Stark shift of 2-methylthiophene at 100 kV/cm

Treat 2-methylthiophene (SMILES Cc1cccs1) as a rigid rotor with principal axes a, b and c, ignoring nuclear spin. Its calculated dipole (B3LYP/def2-SVPD) is 0.43 D along the a axis and 0.56 D along the b axis. With no angular momentum about the field, a state is a function of the field's direction n = (x, y, z) in the frame (a, b, c). In GHz, with its rounded rotational constants, a coupling of 0.5034 per D·kV/cm and L = −i n×∇ on the unit sphere,

H = 5.23 L_x² + 3.09 L_y² + 1.96 L_z² − 21.6x − 28.2y.

Bound its lowest eigenvalue E, and how well 100 kV/cm orients the dipole. All claims are about this model, not about experiment.

Bounds, including derived ones and any figure marked "at least", are rounded outwards (lower ones down, upper ones up), and the field term's minimum is rounded down. Gaps and percentages come from the printed bounds.

The field term alone gives E ≥ −35.5219. To use the kinetic energy, take Barta's bound E ≥ min Hψ/ψ with ψ = exp(k·n). The linear part of this local energy is (5.05k_x − 21.6)x + (7.19k_y − 28.2)y, when k_z = 0, and the rest is −5.23(n×k)_x² − 3.09(n×k)_y² − 1.96(n×k)_z². Cancelling the linear part, with k ≈ (4.28, 3.92, 0), proves E ≥ −137, worse than before. The better choice k = (1.2, 1.4, 0) has

Hψ/ψ ≈ −15.54x − 18.134y − 3.842x² + 6.586xy − 2.822y² − 14.7z².

Add 14.71(x² + y² + z² − 1), which is zero, and complete the squares:

10.87(x + 0.303y − 0.7149)² + 10.89(y − 0.6164)² + 0.0096z² − 24.403.

Done in exact fractions, this gives E ≥ −24.41.

From above, k = (1.6, 1.8, 0) has |⟨n⟩| = coth 2|k| − 1/(2|k|) = 0.792517, with |k| = 2.40832, and energy (0.792517/2.40832)(2.525·1.6² + 3.595·1.8² − 21.6·1.6 − 28.2·1.8). Hence E ≤ −22.11.

For a convergent ladder, keep the spherical harmonics up to J, and within the rest replace the field term by its minimum, about −35.5219. That lowers H and leaves only shell J + 1 coupled; higher shells lie above 1.96(J + 2)(J + 3) − 35.5219. At J = 0 the coupled levels solve E = −21.6²/[3(−30.47 − E)] − 28.2²/[3(−28.33 − E)], the rest of shell 1 lies at −27.20, and the bound is the least of all these.

J | lower | Ritz (upper) | gap/|E| | time
0 | −40 | 0 | 180% | 7 ms
1 | −32 | −17 | 67% | 4 ms
2 | −23.8 | −21.5 | 10% | 5 ms
3 | −22.33 | −22.19 | 0.63% | 7 ms
4 | −22.2606 | −22.2560 | 0.021% | 7 ms
5 | −22.25891 | −22.25879 | 0.00054% | 10 ms
6 | −22.258878 | −22.258875 | 1.3×10⁻⁵% | 10 ms

So the exponentials miss E by 9.7% from below and 0.67% from above, and the ladder passes them at J = 2 and J = 3. Second-order perturbation theory, −(21.6²/5.05 + 28.2²/7.19)/3 = −67.7, is too low by at least 45. Harmonic libration about the field, with quanta 11.80 and 17.76, gives half their sum less 35.5219, or −20.74, too high by at least 1.5. Taken alone, the dipole along a gives [−12.481, −12.480] and the dipole along b gives [−15.954, −15.953]; their sum is too low by at least 6.1.

E is concave in the field, and its slope against the relative field is −√(21.6² + 28.2²)⟨cos⟩, for the angle between dipole and field. At 99 and 101 kV/cm it is at least −21.97831 and −22.53983, against at most −22.25887 midway. So (−21.97831 + 22.25887)/0.01 ≤ √(21.6² + 28.2²)⟨cos⟩ ≤ (−22.25887 + 22.53983)/0.01, and for 2-methylthiophene ⟨cos⟩ lies in [0.7898, 0.7910]. The last Ritz state has ⟨n⟩ = (0.521, 0.596, 0), uncertified, for a dipole along (0.608, 0.794, 0). The next eigenvalue of this H, 5.05 above E without a field, lies in [−9.318731, −9.318685] by the last row's matrices, which is 12.9401 to 12.9402 above it.

Gaps and ratios use the printed bounds unless stated. Intermediate decimals and uncertified values are each rounded from full precision. The comparisons with E use the table's best bounds, which are tighter than the worked exponentials'.